Handy–Bessis bounds for a symmetric top in the potential 10 cos²θ, with M = 1 and K = 2

A symmetric top, whose axis is at an angle θ to a field, has H = J² + V with V = 10 cos²θ. Energies are in units of the rotational constant B, and leave out the constant (A − B)K². The angular momentum is M = 1 about the field and K = 2 about the axis, and J is not truncated. Bound the lowest level of this sector, E₀.

Bounds, including derived ones, are rounded outwards (lower ones down, upper ones up). Widths and widening factors come from the printed numbers.

Let z = cos θ, with a prime for d/dz. The lowest state has no node, so μₜ = ∫zᵗ Gψ dz, with G = (1 − z)^(1/2) (1 + z)^(3/2), are the moments of a positive measure. For a test function Gh, (H − E)Gh = GR with
  R = (z² − 1)h″ + (6z − 2)h′ + (10z² + 6 − E)h.
At E = E₀, ∫GRψ dz = 0. Taking h = zᵗ gives
  10μₜ₊₂ + [(t + 2)(t + 3) − E]μₜ − 2tμₜ₋₁ − t(t − 1)μₜ₋₂ = 0
With μ₀ = 1, in terms of E and μ₁,
  μ₂ = −0.6 + 0.1E
  μ₃ = 0.2 − 1.2μ₁ + 0.1Eμ₁
  μ₄ = 1.4 − 0.26E + 0.01E² + 0.4μ₁
  μ₅ = −0.96 + 0.08E + 4.2μ₁ − 0.42Eμ₁ + 0.01E²μ₁
  μ₆ = −6.44 + 1.352E − 0.068E² + 0.001E³ − 2.64μ₁ + 0.12Eμ₁

Their Hankel matrix must be positive, also when weighted by 1 − z². For instance,
  μ₂ − μ₁² = −0.6 + 0.1E − μ₁² ≥ 0
  μ₂μ₄ − μ₃² = −0.88 + 0.296E − 0.032E² + 0.001E³ + 0.24μ₁ − 1.44μ₁² + 0.24Eμ₁² − 0.01E²μ₁² ≥ 0
Where that fails, some h has R > 0, which the integral above forbids at E₀. At E = 7,
  h = −z² − 10z + 17
  h′ = −2z − 10
  h″ = −2
  R = −10z⁴ − 100z³ + 157z² − 46z + 5
R is positive for −1 < z < 1, with minimum 1.2 at z ≈ 0.177. As h > 0 too, the local energy E + R/h exceeds E, and E₀ > 7 (Barta).
At E = 7.8,
  h = z⁴ + 1.2z³ − 4.7z² − 2.8z + 8.32
  h′ = 4z³ + 3.6z² − 9.4z − 2.8
  h″ = 12z² + 7.2z − 9.4
  R = 10z⁶ + 12z⁵ − 12.8z⁴ − 9.36z³ + 6.66z² − 0.16z + 0.024
R is positive for −1 < z < 1, with minimum 0.023 at z ≈ 0.0123. Also h > 0, so E₀ > 7.8.
At E = 8.7,
  h = z² + 0.5z − 1.7
  h′ = 2z + 0.5
  h″ = 2
  R = 10z⁴ + 5z³ − 5.7z² − 2.35z + 1.59
R is positive for −1 < z < 1, with minimum 0.23 at z ≈ 0.478. Here h < 0, so the local energy E + R/h is below E, and E₀ < 8.7.
At E = 7.92,
  h = −z⁴ − 5z³ + 14z² + 7.3z − 22.8
  h′ = −4z³ − 15z² + 28z + 7.3
  h″ = −12z² − 30z + 28
  R = −10z⁶ − 50z⁵ + 105.92z⁴ − 29.4z³ − 16.88z² + 3.784z + 1.176
R is positive for −1 < z < 1, with minimum 0.073 at z ≈ 0.494. Here h < 0, so the local energy E + R/h is below E, and E₀ < 7.92.
The table has the best bounds found as more moments are used, each with an exactly checked h. Diagonalization guides the search for E. The interval's width is relative to the first excitation energy in this sector, E₁ − E₀ ≈ 7.51.

moments up to | matrix size | E₀ | width | seconds
z² | 2 | [5.9, 16.1] | 1.4 | 0.03
z⁴ | 3 | [7.1, 8.5] | 0.19 | 0.03
z⁶ | 4 | [7.806, 7.899] | 0.012 | 0.03
z⁸ | 5 | [7.8487, 7.8523] | 4.8×10⁻⁴ | 0.04
z¹⁰ | 6 | [7.850410, 7.850497] | 1.2×10⁻⁵ | 0.04
z¹² | 7 | [7.8504551, 7.8504566] | 2.0×10⁻⁷ | 0.05

With moments up to z⁶: leaving out the matrix weighted by 1 − z² widens the interval to [7.806, 8.00], by a factor of 2.1.

Perturbation theory about the free top multiplies its lowest state by 1 + h₁ + h₂ + …, with
  h₁ = (−10z − 15z²)/21
  h₂ = (3400z + 3000z² + 4900z³ + 3675z⁴)/18522
Its partial sums, of the terms as rounded, compare with the best bounds on E₀ as follows.

order | energy term | sum | (sum − nearer bound)/(E₁ − E₀)
0 and 1 | 176/21 ≈ 8.380952 | 8.380952 | 0.071
2 | −6400/9261 ≈ −0.691070 | 7.689882 | −0.021
3 | ≈ 0.173800 | 7.863682 | 0.0018
4 | ≈ 0.004970 | 7.868652 | 0.0024
5 | ≈ −0.027629 | 7.841023 | −0.0013
6 | ≈ 0.009153 | 7.850176 | −3.7×10⁻⁵

Let E* be the lowest level for M = 2. With test functions (1 + z)² h,
  R = (z² − 1)h″ + (6z − 4)h′ + (10z² + 6 − E)h
  10μₜ₊₂ + [(t + 2)(t + 3) − E]μₜ − 4tμₜ₋₁ − t(t − 1)μₜ₋₂ = 0
  μ₂ = −0.6 + 0.1E
  μ₃ = 0.4 − 1.2μ₁ + 0.1Eμ₁
  μ₄ = 1.4 − 0.26E + 0.01E² + 0.8μ₁
At E = 9.64,
  h = z⁴ + 100z³ − 100z² − 300z + 368
  h′ = 4z³ + 300z² − 200z − 300
  h″ = 12z² + 600z − 200
  R = 10z⁶ + 1000z⁵ − 967.64z⁴ − 980z³ + 1432z² − 508z + 60.48
R is positive for −1 < z < 1, with minimum 2.7 at z ≈ 0.811. Also h > 0, so E* > 9.64.
At E = 9.85,
  h = z⁴ − 10z³ + 11.5z² + 17z − 24
  h′ = 4z³ − 30z² + 23z + 17
  h″ = 12z² − 60z + 23
  R = 10z⁶ − 100z⁵ + 147.15z⁴ − 47.5z³ − 15.275z² + 4.55z + 1.4
R is positive for −1 < z < 1, with minimum 0.088 at z ≈ 0.554. Here h < 0, so the local energy E + R/h is below E, and E* < 9.85.
Moments up to z¹² put E* in [9.7806545, 9.7806564], and E* − E₀ in [1.9301979, 1.9302013].